Density-matrix bounds for thioacetone (C₃H₆S) as the C2–S bond stretches, (6e, 5o)

The model geometry is C2v, with these bond lengths in Å: C1–C2, C2–C3 1.49; C2–S 1.62; C1–H1, C1–H3, C3–H5, C3–H6 1.09; C1–H2, C3–H4 1.09. Angles: C3–C2–C1 117°, H2–C1–C2 111°, H1–C1–C2 110°. Dihedrals: H1–C1–C2–C3 −59°, C3–C2–C1–H2 180°, S–C2–C1–H2 0°. From there C2–S is set to r = 1.4, 1.62, 1.9, 2.3, 2.8, 3.2 and 4.1 Å, the pieces moving rigidly. At each point H is the Coulomb Hamiltonian of 6 electrons in the 5 natural orbitals of a ¹A₁ CASSCF/6-31G solution, with 17 inner orbitals (8 a₁, 1 a₂, 2 b₁, 6 b₂) kept full. This finite model is defined by its integrals in double precision, and its lower bounds say nothing about the continuum.

Orbitals at 1.62 Å (C2v labels; main atomic weights):
1 (a₁): mainly s; S 3s 83%, C2 2p 11%
2 (a₁): σ(C2–S); S 3p 53%, C2 2p 32%
3 (b₁): π(C2–S); S 3p 61%, C2 2p 38%
4 (b₁): π*(C2–S); C2 2p 56%, S 3p 38%
5 (a₁): σ*(C2–S); S 3p 42%, C2 2p 26%

E(r) is H's lowest singlet eigenvalue, in millihartree (mEh) from −514.511 hartree. The correlation energy will mean its depth below the restricted Hartree–Fock solution of H that is reached from Φ, the closed-shell determinant of these orbitals with most weight in that state. How do the lower bounds hold up along this path, and do MP2 or coupled cluster fall below them?

Energy bounds are rounded outwards (lower ones down, upper ones up), and MP2, CCSD and CCSD(T) energies towards E. The bounds' gaps, and the percentages that follow, come from the printed numbers.

⟨H⟩ is linear in the one- and two-electron density matrices (the moments), so its minimum under conditions that every state obeys is a lower bound, here certified in interval arithmetic. The minimizing moments are called the optimum. With annihilators a, occupations n = a†a and their total N, ⟨B†B⟩ ≥ 0 for any linear combination B of monomials aa (D), a†a† (Q) or a†a (G). For aaa (T1) or a†aa (T2), the three-electron terms cancel in ⟨B†B + BB†⟩ ≥ 0. The moments are spin-invariant, and obey the sum rules ⟨X(N − 6)⟩ = ⟨XS_z⟩ = 0 for X = 1 or a†a.

Full CI gives the trial state Ψ (¹A₁), which is numerically exact, so the gaps below are the lower bounds' own slack.
r | natural occupations | weight of Φ | correlation energy | E ≤
1.4 Å | 2.00 1.98 1.94 0.06 0.02 | 0.96 | 48.4 | 30.132
1.62 Å | 2.00 1.97 1.92 0.09 0.03 | 0.94 | 60.4 | −62.019
1.9 Å | 2.00 1.94 1.86 0.14 0.06 | 0.90 | 77.4 | −53.477
2.3 Å | 2.00 1.86 1.72 0.28 0.14 | 0.80 | 92.9 | 10.684
2.8 Å | 2.00 1.59 1.31 0.69 0.41 | 0.51 | 96.1 | 64.870
3.2 Å | 2.00 1.35 1.11 0.89 0.66 | 0.33 | 104 | 79.065
4.1 Å | 2.00 1.09 1.02 0.98 0.91 | 0.22 | 118 | 85.290

Lower bounds, with each gap as a share of the correlation energy:
r | DQ | DQG | DQG+T1 | DQG+T1+T2
1.4 Å | −64.3 (195%) | 28.407 (3.6%) | 29.510 (1.3%) | 30.116 (0.033%)
1.62 Å | −195.4 (221%) | −64.48 (4.1%) | −63.100 (1.8%) | −62.090 (0.12%)
1.9 Å | −255 (260%) | −57.49 (5.2%) | −55.458 (2.6%) | −53.840 (0.47%)
2.3 Å | −307 (342%) | 3.66 (7.6%) | 6.91 (4.1%) | 9.219 (1.6%)
2.8 Å | −381 (464%) | 59.76 (5.3%) | 62.01 (3.0%) | 63.514 (1.4%)
3.2 Å | −432 (491%) | 76.18 (2.8%) | 78.157 (0.87%) | 78.559 (0.49%)
4.1 Å | −505 (500%) | 84.984 (0.26%) | 85.271 (0.016%) | 85.283 (0.0059%)
mean seconds | 0.05 | 0.09 | 0.1 | 0.4

Next is the DQG optimum, uncertified. An eigenvalue is the least value of a condition's mean square over B with coefficients of norm 1 (– if above −10⁻⁵).
r | DQG gap | largest difference from Ψ's occupations | T1 eigenvalue | T2 eigenvalue | gap closed by T1
1.4 Å | 1.725 | 0.0041 | −0.0021 | −0.0034 | 64%
1.62 Å | 2.461 | 0.0070 | −0.0036 | −0.0059 | 56%
1.9 Å | 4.013 | 0.010 | −0.0079 | −0.013 | 51%
2.3 Å | 7.024 | 0.015 | −0.018 | −0.032 | 46%
2.8 Å | 5.11 | 0.025 | −0.033 | −0.056 | 44%
3.2 Å | 2.885 | 0.049 | −0.042 | −0.073 | 69%
4.1 Å | 0.306 | 0.023 | −0.042 | −0.071 | 94%

At 1.62 Å, Ψ has the leading weights |22200⟩ 0.943, |22020⟩ 0.034, |21111⟩ 0.014 (digits are occupations of that point's natural orbitals, in order). The DQG optimum violates T2, for example on orbitals 2 [σ(C2–S)], 3 [π(C2–S)], 4 [π*(C2–S)] and 5 [σ*(C2–S)]. Take B₁ = a†₃↓a₄↑a₂↑ and B₂ = a†₄↓a₅↑a₄↑ (braces are anticommutators).
rounded mean of | Ψ | DQG
{B₁†, B₁} = n₂↑(1−n₃↓)n₄↑ + (1−n₂↑)n₃↓(1−n₄↑) = n₃↓ − n₂↑n₃↓ + n₂↑n₄↑ − n₃↓n₄↑ | 0.0397 | 0.0446
{B₂†, B₂} = n₄↑(1−n₄↓)n₅↑ + (1−n₄↑)n₄↓(1−n₅↑) | 0.0042 | 0.0030
{B₁†, B₂} = −[n₄↑ + (1−n₄↑)]a†₂↑a†₄↓a₅↑a₃↓ = −a†₂↑a†₄↓a₅↑a₃↓ | 0.0117 | 0.0134
In the last column the cross term's size exceeds the Cauchy–Schwarz limit √(0.0446×0.0030) = 0.0116. For B = B₁ − 3B₂, ⟨B†B + BB†⟩ = 0.0446 + 9×0.0030 − 6×0.0134 = −0.0088, against 0.0073 in Ψ. Alone, this 2×2 block gives E ≥ −64.37, closing 4.5% of the gap.

That optimum also violates T1, for example on orbitals 2 [σ(C2–S)], 3 [π(C2–S)], 4 [π*(C2–S)] and 5 [σ*(C2–S)]. Take B₁ = a₄↓a₃↑a₂↑ and B₂ = a₅↑a₂↓a₂↑.
rounded mean of | Ψ | DQG
{B₁†, B₁} = n₂↑n₃↑n₄↓ + (1−n₂↑)(1−n₃↑)(1−n₄↓) = 1 − n₂↑ − n₃↑ − n₄↓ + n₂↑n₃↑ + n₂↑n₄↓ + n₃↑n₄↓ | 0.0049 | 0.0035
{B₂†, B₂} = n₂↑n₂↓n₅↑ + (1−n₂↑)(1−n₂↓)(1−n₅↑) | 0.0013 | 0.0006
{B₁†, B₂} = [n₂↑ + (1−n₂↑)]a†₃↑a†₄↓a₅↑a₂↓ = a†₃↑a†₄↓a₅↑a₂↓ | 0.0017 | 0.0023
In the last column the cross term's size exceeds the Cauchy–Schwarz limit √(0.0035×0.0006) = 0.0014. For B = B₁ − 2B₂, ⟨B†B + BB†⟩ = 0.0035 + 4×0.0006 − 4×0.0023 = −0.0033, against 0.0033 in Ψ. Alone, this 2×2 block gives E ≥ −64.44, closing 1.6% of the gap.

At 2.3 Å, where the DQG gap is largest in mEh, Ψ has the leading weights |22200⟩ 0.802, |22020⟩ 0.098, |21111⟩ 0.049. The DQG optimum violates T2, for example on orbitals 2 [σ(C2–S)], 3 [π(C2–S)], 4 [π*(C2–S)] and 5 [σ*(C2–S)]. Take B₁ = a†₃↓a₄↑a₂↑ and B₂ = a†₄↓a₅↑a₄↑.
rounded mean of | Ψ | DQG
{B₁†, B₁} = n₂↑(1−n₃↓)n₄↑ + (1−n₂↑)n₃↓(1−n₄↑) = n₃↓ − n₂↑n₃↓ + n₂↑n₄↑ − n₃↓n₄↑ | 0.130 | 0.138
{B₂†, B₂} = n₄↑(1−n₄↓)n₅↑ + (1−n₄↑)n₄↓(1−n₅↑) | 0.004 | −0.003
{B₁†, B₂} = −[n₄↑ + (1−n₄↑)]a†₂↑a†₄↓a₅↑a₃↓ = −a†₂↑a†₄↓a₅↑a₃↓ | 0.018 | 0.035
The last column's −0.003 for B₂ is already impossible, and the cross term makes it worse. For B = B₁ − 3B₂, ⟨B†B + BB†⟩ = 0.138 − 9×0.003 − 6×0.035 = −0.099, against 0.058 in Ψ. Alone, this 2×2 block gives E ≥ 4.90, closing 18% of the gap.

That optimum also violates T1, for example on orbitals 2 [σ(C2–S)], 3 [π(C2–S)], 4 [π*(C2–S)] and 5 [σ*(C2–S)]. Take B₁ = a₅↑a₃↓a₃↑ and B₂ = a₄↓a₃↑a₂↑.
rounded mean of | Ψ | DQG
{B₁†, B₁} = n₃↑n₃↓n₅↑ + (1−n₃↑)(1−n₃↓)(1−n₅↑) = 1 − n₃↑ − n₃↓ − n₅↑ + n₃↑n₃↓ + n₃↑n₅↑ + n₃↓n₅↑ | 0.131 | 0.139
{B₂†, B₂} = n₂↑n₃↑n₄↓ + (1−n₂↑)(1−n₃↑)(1−n₄↓) | 0.004 | −0.003
{B₁†, B₂} = −[n₃↑ + (1−n₃↑)]a†₃↓a†₅↑a₄↓a₂↑ = −a†₃↓a†₅↑a₄↓a₂↑ | 0.018 | 0.035
The last column's −0.003 for B₂ is already impossible, and the cross term makes it worse. For B = B₁ − 3B₂, ⟨B†B + BB†⟩ = 0.139 − 9×0.003 − 6×0.035 = −0.098, against 0.059 in Ψ. Alone, this 2×2 block gives E ≥ 4.83, closing 17% of the gap.

At 4.1 Å, Ψ has the leading weights |21111⟩ 0.246, |22200⟩ 0.216, |22020⟩ 0.206. The DQG optimum violates T1, for example on orbitals 2 [σ(C2–S)], 3 [π(C2–S)], 4 [π*(C2–S)] and 5 [σ*(C2–S)]. Take B₁ = a₄↑a₂↓a₂↑ and B₂ = a₅↑a₃↓a₂↑.
rounded mean of | Ψ | DQG
{B₁†, B₁} = n₂↑n₂↓n₄↑ + (1−n₂↑)(1−n₂↓)(1−n₄↑) = 1 − n₂↑ − n₂↓ − n₄↑ + n₂↑n₂↓ + n₂↑n₄↑ + n₂↓n₄↑ | 0.375 | 0.495
{B₂†, B₂} = n₂↑n₃↓n₅↑ + (1−n₂↑)(1−n₃↓)(1−n₅↑) | 0.164 | 0.055
{B₁†, B₂} = [n₂↑ + (1−n₂↑)]a†₂↓a†₄↑a₅↑a₃↓ = a†₂↓a†₄↑a₅↑a₃↓ | −0.248 | −0.206
For B = B₁ + 2B₂, the last column gives ⟨B†B + BB†⟩ = 0.495 + 4×0.055 − 4×0.206 = −0.109, against 0.039 in Ψ. Alone, this 2×2 block gives E ≥ 85.020, closing 12% of the gap.

MP2, CCSD (iterated from the CISD amplitudes) and CCSD(T) are floating-point values for the same H, on the restricted Hartree–Fock solution that Φ relaxes to. A value below a lower bound is marked with the first rung that shows it. A – means that the method was not run, the reference being too poor, or did not converge. Unmarked values lie above E.
r | HOMO–LUMO gap (hartree) | MP2 | CCSD | CCSD(T)
1.4 Å | 0.64 | 40.2 | 30.53 | 30.283
1.62 Å | 0.53 | −49.1 | −61.00 | −61.66
1.9 Å | 0.42 | −33.4 | −50.4 | −52.74
2.3 Å | 0.36 | 68.0 | 20.3 | 9.06 < DQG+T1+T2
2.8 Å | 0.38 | 149.2 | – | –
3.2 Å | 0.36 | 175.3 | – | –
4.1 Å | 0.30 | 196.5 | – | –
CCSD(T) is below this H's exact energy at 2.3 Å, by at least 9.219 − 9.06 = 0.159 mEh (0.17% of the correlation energy).

One point's lower bound and another's upper bound enclose E(4.1 Å) − E(1.62 Å), which the trial energies put at 147.309.
conditions | at least | at most | width over that
DQG | 84.984 − (−62.019) = 147.003 | 85.290 − (−64.48) = 149.77 | 1.9%
DQG+T1 | 85.271 − (−62.019) = 147.29 | 85.290 − (−63.100) = 148.39 | 0.75%
DQG+T1+T2 | 85.283 − (−62.019) = 147.302 | 85.290 − (−62.090) = 147.38 | 0.053%
DQG proves that 1.62 Å is the lowest of these points in this orbital space, whereas DQ cannot rule out 1.4 Å, 1.9 Å, 2.3 Å, 2.8 Å, 3.2 Å or 4.1 Å.